Glauber dynamics of a lattice gas on the two-leg ladder

Every site of the two-leg ladder (each site has 2 leg bonds and 1 rung bond) has a particle (●) or none (○). A configuration's weight has a factor 0 per leg bond with both ends occupied, 1/4 per rung bond with both ends occupied and 1/2 per particle. At rate 1 each site is redrawn given the rest. Bound the generator's least nonzero decay rate Δ, for all large periodic systems whose length is a multiple of 6 cells.

All bounds and ranges are rounded outwards (lower limits down, upper ones up). The percentage width comes from the printed bounds.

Dobrushin's bound. A one-site difference between two coupled copies heals at rate 1. It spreads to a neighbour no faster than its influence, the total variation by which it changes that neighbour's law. So Δ ≥ 1 − Σ influence. Throughout, outside neighbours are treated as independent, even if shared or adjacent, which only adds cases. A site's law, as one neighbour (the partner) changes, with one row for each value of its odds:
other neighbours | odds ●:○ without the partner | P(●) if the partner is ●, ○ | influence
leg bond:
leg ●, rung ● | 0:1 | 0, 0 | 0
leg ○, rung ● | 1:8 | 0, 1/9 | 1/9
leg ○, rung ○ | 1:2 | 0, 1/3 | 1/3
rung bond:
leg ●● | 0:1 | 0, 0 | 0
leg ○○ | 1:2 | 1/9, 1/3 | 2/9
Here 1 − (2·1/3 + 1·2/9) gives Δ ≥ 1/9.

Pairs. Minus the generator is a sum H of projectors hₓ = 1 − (conditional average over site x), which commute unless adjacent, so H² ≥ H + Σ{h,h′} over bonds. Also {h,h′} ≥ −c(h + h′), with c the two sites' maximal correlation given the rest. The largest distinct values:
bond | their odds without each other | joint weights | c²
leg | 1:2, 1:2 | [[0,1], [1,2]] | 1²/(1·3·1·3) = 1/9
rung | 1:2, 1:2 | [[1,8], [8,16]] | 48²/(9·24·9·24) = 4/81
So the largest c on each bond equals the largest influence, and this gains nothing on Dobrushin.

The coefficient of h may depend on the other sites, which h leaves alone. An exact check shows {h,h′} + ah + a′h′ ≥ 0 with these a, listed by the site's odds without its partner, for partner ●, ○ (a dash where h vanishes):
leg bond: 1:8 → –, 0.12; 1:2 → –, 0.34
rung bond: 1:2 → 0.61, 0.16
Over its bonds, a site's a add up to 2·0.12 + 0.61 = 0.85 amid leg ○○, rung ●; 2·0.34 + 0.16 = 0.84 amid leg ○○, rung ○. The largest possible sum is 0.85, so Δ ≥ 0.15.

Clusters. A semidefinite program shares the products in H² among the bonds and the connected sets of k sites, so that each set's Σb{h,h′} + Σah is ≥ 0 for every boundary. Then Δ ≥ 1 − Σa, summed over the sets that contain a site.
k | shapes | boundary cases | Δ ≥ (each a constant) | Δ ≥ (each a depends on the neighbours) | unknowns in the latter | seconds
2 | 2 | 7 | 0.111 | 0.174 | 4 | 0.01
3 | 2 | 30 | 0.248 | 0.287 | 19 | 0.04
4 | 5 | 90 | 0.332 | 0.346 | 49 | 0.1
5 | 6 | 249 | 0.358 | 0.369 | 108 | 0.8
Without the positive products of non-neighbours, k = 5 gives 0.237.

Upper bound. Δ ≤ ⟨H²⟩/⟨H⟩ for any test function. Take Σεₓuₓ, with u = 1, 0 on ●, ○ and ε alternating in sign. With dₓ = hₓuₓ, the ratio is 1 + 2Σ_bonds Re(ε*ε′)⟨dd′⟩/Σ_sites |ε|²⟨d²⟩. Each average lies between its extremes over all boundary conditions of a surrounding patch:
patch | ⟨d²⟩ | ⟨dd′⟩ leg | ⟨dd′⟩ rung | Δ ≤
6 sites (0.01 s) | 0.098 to 0.205 | 0.0213 to 0.0556 | 0.0131 to 0.042 | 0.729
10 sites (0.01 s) | 0.115 to 0.145 | 0.0213 to 0.0304 | 0.0131 to 0.0173 | 0.616
14 sites (0.02 s) | 0.129 to 0.138 | 0.0273 to 0.0304 | 0.0163 to 0.0173 | 0.487
20 sites (0.6 s) | 0.132 to 0.134 | 0.0277 to 0.0283 | 0.01646 to 0.01657 | 0.464
Per cell, the last is 1 + (−4·0.0277 − 2·0.01646)/(2·0.134). So 0.369 ≤ Δ ≤ 0.464, a width of 20% of the upper bound.